Three-index conditions on a few orbitals: 1,2-difluoroethane (FCH₂CH₂F), (10e, 10o)

The model geometry is C2h, with these bond lengths in Å: C1–F1, C2–F2 1.37; C1–C2 1.53; C1–H1, C1–H2, C2–H3, C2–H4 1.09. Angles: F1–C1–C2 109°, H1–C1–C2 111°. Dihedrals: H1–C1–C2–F2 −62°, F1–C1–C2–F2 180°. H is the Coulomb Hamiltonian of 10 electrons in the 10 natural orbitals of a ¹Ag CASSCF/cc-pVDZ solution, with 12 inner orbitals (5 ag, 1 bg, 1 au, 5 bu) kept full. This finite model is defined by its integrals in double precision, and its lower bounds say nothing about the continuum.

Orbitals (C2h labels; main atomic weights):
1 (ag): σ(C–C, C–H); C 2s 51%, H 1s 31%
2 (bu): σ(C–H); H 1s 42%, C 2s 29%
3 (au): σ(C–H); C 2p 61%, H 1s 38%
4 (bg): σ(C–H); H 1s 50%, C 2p 48%
5 (ag): σ(C1–C2); C 2p 80%, H 1s 17%
6 (bu): σ*(C1–C2); C 2p 57%, C 2s 37%
7 (au): σ*(C–H); H 1s 60%, C 2p 32%
8 (bg): σ*(C–H); H 1s 48%, C 2p 46%
9 (ag): σ*(C–H); H 1s 48%, C 2s 26%
10 (bu): σ*(C–H); H 1s 55%, C 2p 24%

The determinant Φ with occupations |2222200000⟩ lies at −276.9389 hartree. E is H's lowest singlet eigenvalue, in millihartree (mEh) from there, and −E will be called the correlation energy. On which orbitals must T1 and T2′ be imposed to mend the DQG lower bound?

Energy bounds are rounded outwards (lower ones down, upper ones up). The gaps and percentages that follow come from the printed numbers.

⟨H⟩ is linear in the one- and two-electron density matrices (the moments), so its minimum under conditions that every state obeys is a lower bound, here certified in interval arithmetic. The minimizing moments are called the optimum. With annihilators a, occupations n = a†a and their total N, ⟨B†B⟩ ≥ 0 for any linear combination B of monomials aa (D), a†a† (Q) or a†a (G). For aaa (T1) or a†aa (T2), the three-electron terms cancel in ⟨B†B + BB†⟩ ≥ 0. T2′ is ⟨B†B + CC†⟩ ≥ 0, where C is of type a†aa and B adds single annihilators to it. The moments are spin-invariant, and obey the sum rules ⟨X(N − 10)⟩ = ⟨XS_z⟩ = 0 for X = 1 or a†a.

Full CI (4,936 ¹Ag functions) gives a state Ψ with the leading weights |2222200000⟩ 0.950, |2211201100⟩ 0.0044, |2222020000⟩ 0.0039, |1222120000⟩ 0.0025, |2122100011⟩ 0.0021, |2121200101⟩ 0.0019 and occupations 1.985, 1.982, 1.979, 1.977, 1.975, 0.022, 0.021, 0.020, 0.020, 0.020. Ψ proves E ≤ −101.213 and is numerically exact, so a lower bound's gap to that is its own slack. DQG gives E ≥ −112.85 in 0.9 s, a gap of 11.637 mEh, or 11% of the correlation energy.

Restricted to k orbitals, T1 and T2′ are matrices with one row for each operator, or k(2k² − k + 1) spin-adapted rows. The DQG optimum, with (uncertified) occupations 1.981, 1.979, 1.977, 1.974, 1.973, 0.024, 0.025, 0.023, 0.021, 0.022, violates them by over 10⁻⁵ on 4 of the 45 pairs, 43 of the 120 triples and 151 of the 210 quadruples of orbitals. An eigenvalue is the least value of a condition's mean square over B with coefficients of norm 1. Each line below adds the conditions on one of the most violated sets to DQG, or on all sets of a size at once, as separate matrices.
orbitals | rows | lowest eigenvalue | E ≥ | DQG gap closed
{9,10} | 14 | −0.0023 | −112.84 | 0.1%
{7,8} | 14 | −0.00087 | −112.85 | 0%
{6,9,10} | 48 | −0.0024 | −112.84 | 0.1%
{5,9,10} | 48 | −0.0024 | −112.84 | 0.1%
{2,9,10} | 48 | −0.0024 | −112.84 | 0.1%
{3,4,7,8} | 116 | −0.0049 | −112.81 | 0.3%
{2,5,9,10} | 116 | −0.0040 | −112.81 | 0.3%
{1,5,6,10} | 116 | −0.0036 | −112.26 | 5.1%
{3,4,9,10} | 116 | −0.0029 | −112.84 | 0.1%
all pairs | 630 | – | −112.84 | 0.1%
all triples | 5760 | – | −112.77 | 0.7%

Now grow the best of those quadruples, 1 [σ(C–C, C–H)], 5 [σ(C1–C2)], 6 [σ*(C1–C2)] and 10 [σ*(C–H)], by adding each time the orbital that exposes the lowest eigenvalue. The DQG optimum violates T1 on the set. Take B₁ = a₁₀↑a₅↓a₅↑, B₂ = a₆↑a₁↓a₁↑ and B₃ = a₆↑a₅↓a₅↑, with {B₁†, B₂} = 0 (braces are anticommutators).
rounded mean of | Ψ | DQG
{B₁†, B₁} = n₅↑n₅↓n₁₀↑ + (1−n₅↑)(1−n₅↓)(1−n₁₀↑) = 1 − n₅↑ − n₅↓ − n₁₀↑ + n₅↑n₅↓ + n₅↑n₁₀↑ + n₅↓n₁₀↑ | 0.0110 | 0.0087
{B₂†, B₂} = n₁↑n₁↓n₆↑ + (1−n₁↑)(1−n₁↓)(1−n₆↑) | 0.0071 | 0.0084
{B₃†, B₃} = n₅↑n₅↓n₆↑ + (1−n₅↑)(1−n₅↓)(1−n₆↑) | 0.0038 | 0.0025
{B₁†, B₃} = [n₅↑n₅↓ − (1−n₅↑)(1−n₅↓)]a†₁₀↑a₆↑ = −(1 − n₅↑ − n₅↓)a†₁₀↑a₆↑ | 0.0045 | 0.0037
{B₂†, B₃} = [n₆↑ + (1−n₆↑)]a†₁↑a†₁↓a₅↓a₅↑ = a†₁↑a†₁↓a₅↓a₅↑ | 0.0022 | 0.0040
For B = B₁ + B₂ − 2B₃, the last column gives ⟨B†B + BB†⟩ = 0.0087 + 0.0084 + 4×0.0025 − 4×0.0037 − 4×0.0040 = −0.0037, against 0.0065 in Ψ.
The DQG optimum violates T2′ on the set. Take B₁ = a†₁₀↑a₆↑a₁↑ and B₂ = a†₁₀↑a₆↑a₅↑.
rounded mean of | Ψ | DQG
{B₁†, B₁} = n₁↑n₆↑(1−n₁₀↑) + (1−n₁↑)(1−n₆↑)n₁₀↑ = n₁₀↑ + n₁↑n₆↑ − n₁↑n₁₀↑ − n₆↑n₁₀↑ | 0.0092 | 0.0092
{B₂†, B₂} = n₅↑n₆↑(1−n₁₀↑) + (1−n₅↑)(1−n₆↑)n₁₀↑ | 0.0062 | 0.0044
{B₁†, B₂} = [n₆↑(1−n₁₀↑) − (1−n₆↑)n₁₀↑]a†₁↑a₅↑ = (n₆↑ − n₁₀↑)a†₁↑a₅↑ | 0.0059 | 0.0068
In the last column the cross term's size exceeds the Cauchy–Schwarz limit √(0.0092×0.0044) = 0.0064. For B = 2B₁ − 3B₂, ⟨B†B + BB†⟩ = 4×0.0092 + 9×0.0044 − 12×0.0068 = −0.0052, against 0.0218 in Ψ. With 116 rows on {1,5,6,10} (1.1 s), E ≥ −112.26: 5.1% of the DQG gap is closed.

Adding orbital 2, 3, 4, 7, 8 or 9 would expose an eigenvalue of −0.0014, −0.0018, −0.0015, −0.0011, −0.0027 or −0.0030, so 9 [σ*(C–H)] is next. The previous optimum violates T1 on the enlarged set. Take B₁ = a₉↑a₆↑a₅↓, B₂ = a₉↑a₆↓a₅↑, B₃ = a₉↓a₆↑a₁↑ and B₄ = a₉↓a₆↑a₅↑, with {B₂†, B₃} = 0.
rounded mean of | Ψ | optimum
{B₁†, B₁} = n₅↓n₆↑n₉↑ + (1−n₅↓)(1−n₆↑)(1−n₉↑) = 1 − n₅↓ − n₆↑ − n₉↑ + n₅↓n₆↑ + n₅↓n₉↑ + n₆↑n₉↑ | 0.00519 | 0.00468
{B₂†, B₂} = n₅↑n₆↓n₉↑ + (1−n₅↑)(1−n₆↓)(1−n₉↑) | 0.00499 | 0.00436
{B₃†, B₃} = n₁↑n₆↑n₉↓ + (1−n₁↑)(1−n₆↑)(1−n₉↓) | 0.00351 | 0.00418
{B₄†, B₄} = n₅↑n₆↑n₉↓ + (1−n₅↑)(1−n₆↑)(1−n₉↓) | 0.00420 | 0.00185
{B₁†, B₂} = [n₉↑ + (1−n₉↑)]a†₅↓a†₆↑a₆↓a₅↑ = a†₅↓a†₆↑a₆↓a₅↑ | −0.00125 | −0.00156
{B₁†, B₃} = [n₆↑ + (1−n₆↑)]a†₅↓a†₉↑a₉↓a₁↑ = a†₅↓a†₉↑a₉↓a₁↑ | −0.00061 | −0.00040
{B₁†, B₄} = [n₆↑ + (1−n₆↑)]a†₅↓a†₉↑a₉↓a₅↑ = a†₅↓a†₉↑a₉↓a₅↑ | −0.00045 | 0.00095
{B₂†, B₄} = [n₅↑ + (1−n₅↑)]a†₆↓a†₉↑a₉↓a₆↑ = a†₆↓a†₉↑a₉↓a₆↑ | −0.00026 | 0.00126
{B₃†, B₄} = [n₆↑n₉↓ − (1−n₆↑)(1−n₉↓)]a†₁↑a₅↑ = −(1 − n₆↑ − n₉↓)a†₁↑a₅↑ | 0.00309 | 0.00245
For B = B₁ + B₂ + B₃ − 2B₄, the last column gives ⟨B†B + BB†⟩ = 0.00468 + 0.00436 + 0.00418 + 4×0.00185 − 2×0.00156 − 2×0.00040 − 4×0.00095 − 4×0.00126 − 4×0.00245 = −0.00194, against 0.01725 in Ψ.
The previous optimum violates T2′ on the enlarged set. Take B₁ = a†₉↑a₆↑a₁↑ and B₂ = a†₉↑a₆↑a₅↑.
rounded mean of | Ψ | optimum
{B₁†, B₁} = n₁↑n₆↑(1−n₉↑) + (1−n₁↑)(1−n₆↑)n₉↑ = n₉↑ + n₁↑n₆↑ − n₁↑n₉↑ − n₆↑n₉↑ | 0.0095 | 0.0078
{B₂†, B₂} = n₅↑n₆↑(1−n₉↑) + (1−n₅↑)(1−n₆↑)n₉↑ | 0.0058 | 0.0035
{B₁†, B₂} = [n₆↑(1−n₉↑) − (1−n₆↑)n₉↑]a†₁↑a₅↑ = (n₆↑ − n₉↑)a†₁↑a₅↑ | 0.0060 | 0.0063
In the last column the cross term's size exceeds the Cauchy–Schwarz limit √(0.0078×0.0035) = 0.0052. For B = B₁ − B₂, ⟨B†B + BB†⟩ = 0.0078 + 0.0035 − 2×0.0063 = −0.0013, against 0.0033 in Ψ. With 230 rows on {1,5,6,9,10} (1.4 s), E ≥ −112.00: 7.3% of the DQG gap is closed.

Adding orbital 2, 3, 4, 7 or 8 would expose an eigenvalue of −0.0044, −0.0023, −0.0019, −0.0010 or −0.0037, so 2 [σ(C–H)] is next. The previous optimum violates T1 on the enlarged set. Take B₁ = a₁₀↑a₉↑a₅↑ and B₂ = a₁₀↑a₆↑a₂↑.
rounded mean of | Ψ | optimum
{B₁†, B₁} = n₅↑n₉↑n₁₀↑ + (1−n₅↑)(1−n₉↑)(1−n₁₀↑) = 1 − n₅↑ − n₉↑ − n₁₀↑ + n₅↑n₉↑ + n₅↑n₁₀↑ + n₉↑n₁₀↑ | 0.0078 | 0.0075
{B₂†, B₂} = n₂↑n₆↑n₁₀↑ + (1−n₂↑)(1−n₆↑)(1−n₁₀↑) | 0.0051 | 0.0015
{B₁†, B₂} = [n₁₀↑ + (1−n₁₀↑)]a†₅↑a†₉↑a₆↑a₂↑ = a†₅↑a†₉↑a₆↑a₂↑ | 0.0031 | 0.0043
In the last column the cross term's size exceeds the Cauchy–Schwarz limit √(0.0075×0.0015) = 0.0034. For B = B₁ − 2B₂, ⟨B†B + BB†⟩ = 0.0075 + 4×0.0015 − 4×0.0043 = −0.0037, against 0.0158 in Ψ.
The previous optimum violates T2′ on the enlarged set. Take B₁ = a†₉↑a₆↑a₁↑, B₂ = a†₉↑a₆↑a₅↑ and B₃ = a†₆↓a₆↑a₂↓.
rounded mean of | Ψ | optimum
{B₁†, B₁} = n₁↑n₆↑(1−n₉↑) + (1−n₁↑)(1−n₆↑)n₉↑ = n₉↑ + n₁↑n₆↑ − n₁↑n₉↑ − n₆↑n₉↑ | 0.00953 | 0.00951
{B₂†, B₂} = n₅↑n₆↑(1−n₉↑) + (1−n₅↑)(1−n₆↑)n₉↑ | 0.00576 | 0.00513
{B₃†, B₃} = n₂↓n₆↑(1−n₆↓) + (1−n₂↓)(1−n₆↑)n₆↓ | 0.00351 | 0.00219
{B₁†, B₂} = [n₆↑(1−n₉↑) − (1−n₆↑)n₉↑]a†₁↑a₅↑ = (n₆↑ − n₉↑)a†₁↑a₅↑ | 0.00600 | 0.00652
{B₁†, B₃} = −[n₆↑ + (1−n₆↑)]a†₁↑a†₆↓a₉↑a₂↓ = −a†₁↑a†₆↓a₉↑a₂↓ | 0.00041 | −0.00032
{B₂†, B₃} = −[n₆↑ + (1−n₆↑)]a†₅↑a†₆↓a₉↑a₂↓ = −a†₅↑a†₆↓a₉↑a₂↓ | 0.00059 | 0.00131
For B = 2B₁ − 3B₂ + 2B₃, the last column gives ⟨B†B + BB†⟩ = 4×0.00951 + 9×0.00513 + 4×0.00219 − 12×0.00652 − 8×0.00032 − 12×0.00131 = −0.00355, against 0.02820 in Ψ. With 402 rows on {1,2,5,6,9,10} (2.3 s), E ≥ −110.77: 18% of the DQG gap is closed.

Adding orbital 3, 4, 7 or 8 would expose an eigenvalue of −0.0025, −0.0023, −0.0024 or −0.0032, so 8 [σ*(C–H)] is next. With 644 rows on {1,2,5,6,8,9,10} (2.5 s), E ≥ −110.54: 20% of the DQG gap is closed.

Adding orbital 3, 4 or 7 would expose an eigenvalue of −0.0041, −0.0024 or −0.0031, so 3 [σ(C–H)] is next. With 968 rows on {1,2,3,5,6,8,9,10} (5.4 s), E ≥ −109.41: 30% of the DQG gap is closed.

Adding orbital 4 or 7 would expose an eigenvalue of −0.0038 or −0.0043, so 7 [σ*(C–H)] is next. With 1,386 rows on {1,2,3,5,6,7,8,9,10} (10 s), E ≥ −106.59: 54% of the DQG gap is closed.

Orbital 4 [σ(C–H)] comes last. With 1,910 rows on {1,2,3,4,5,6,7,8,9,10} (20 s), E ≥ −101.436: 98% of the DQG gap is closed, and 0.223 mEh (0.22% of the correlation energy) is left.

So 9 of the 10 orbitals, with 73% of the rows, bring 55% of what all 10 gain.